Ground-state energy of a 1:2 mixture of point ions with Z = 1 and 5 in 2 dimensions

Classical point ions of the species P and Q, with charges Z = 1 and 5, fill a plane in the proportions 1:2. The pair energy is Z_i Z_j/r. A rigid background of charge density −1 neutralizes them, so a formula unit takes the area 11. Bound E₀, the infimum of the energy per formula unit PQ₂ over all periodic arrangements, with any cell.

Bounds are rounded outwards (lower ones down, upper ones up). Gaps and other differences come from the printed bounds.

Write 1/r = ∫ exp(−τr²) dτ/√(πτ). Each Gaussian is nonnegative and so is its transform, so it contributes at least the larger of 0 and ½[11π/τ − 51], from the mean density and ΣZ² = 51, before the background removes the first term. They cross at τ = (11/51)π. Integrating gives Onsager's smearing bound, E₀ ≥ −2 × 51 × √(11/51) ≥ −47.38.

Neutral crystals can coexist as thick slabs, and their energies add. The table gives Ewald energies per particle. It has the pure crystals and the best compounds tried (overall or for this composition), whose free parameters are tuned within a range.
formula | structure type | if unmixed | change | value, at most
P | triangular | – | – | −1.960515
Q | triangular | – | – | −21.919232
PQ | checkerboard | −11.939874 | −0.059 | −11.998653
PQ₂ | double rows (b/a = 3.73) | −15.266326 | −0.040 | −15.306371
PQ₂ | snub square | −15.266326 | −0.038 | −15.304287
PQ₂ | Lieb | −15.266326 | 0.063 | −15.203099
P₂Q | double rows (b/a = 2.52) | −8.613421 | −0.063 | −8.676345
P₂Q | centred honeycomb | −8.613421 | −0.045 | −8.658044
P₄Q | squares in squares | −5.952258 | −0.047 | −5.999213
P₆Q | triangles in triangles | −4.811760 | −0.019 | −4.830337
The lowest combination with the right composition is PQ₂, with E ≤ −45.9191. Here PQ₂ is c2mm with a = 2.429 and b/a = 3.728, Q at (0, 0.363), P at (0, 0).

More generally, replace each pair energy by a smooth h_ij(r) that is no larger. If the matrix of Fourier transforms ĥ_ij(k) is positive semidefinite, the sum of h over all pairs and self-pairs is a sum of squares over k, so keeping k = 0 alone gives E₀ ≥ [Σ n_i n_j ∫(h_ij − v_ij)/11 − Σ n_i h_ii(0)]/2, where n = 1, 2 and v_ij is the true pair energy. A semidefinite program takes h_ij as a Gaussian-smoothed pair energy plus a polynomial in r² times a Gaussian, and interval arithmetic verifies it. Its dual is the relaxed optimum, a set of neighbour shells (uncertified, and counted only above 0.02 neighbours) that no crystal need have. The table has the nearest shell of each kind of pair. Gaps are relative to the size of the upper bound.
method | P around P | Q around P | Q around Q | lower bound | gap | seconds (per Gaussian width)
Gaussians | – | – | – | −47.38 | 3.2% | –
degree 3 | – | 4.23 at 1.76 | 5.93 at 2.48 | −45.9892 | 0.15% | 0.7
degree 7 | 2.18 at 3.02 | 4.19 at 1.77 | 4.99 at 2.41 | −45.9347 | 0.034% | 1.0
degree 15 | 3.06 at 3.29 | 4.14 at 1.76 | 4.93 at 2.41 | −45.9300 | 0.024% | 1.7
degree 25 | 3.3 at 3.31 | 4.14 at 1.76 | 4.93 at 2.41 | −45.9300 | 0.024% | 3.9
So −45.9300 ≤ E₀ ≤ −45.9191. For comparison, PQ₂ has 2 P around P at 2.43, 4 Q around P at 1.74 and 2 Q around Q at 2.38.

Do the species mix? For one species with Z = 1 at density 1, the same method proves an energy ε of at least −1.9605158 per particle. By scaling, a fully separated state, whatever its crystals, has E ≥ Σ n Z^(3/2) ε ≥ −45.7990, and the pure crystals above give E ≤ −45.7989. The combination above is lower, so mixing saves between 0.1201 and 0.1311 per formula unit.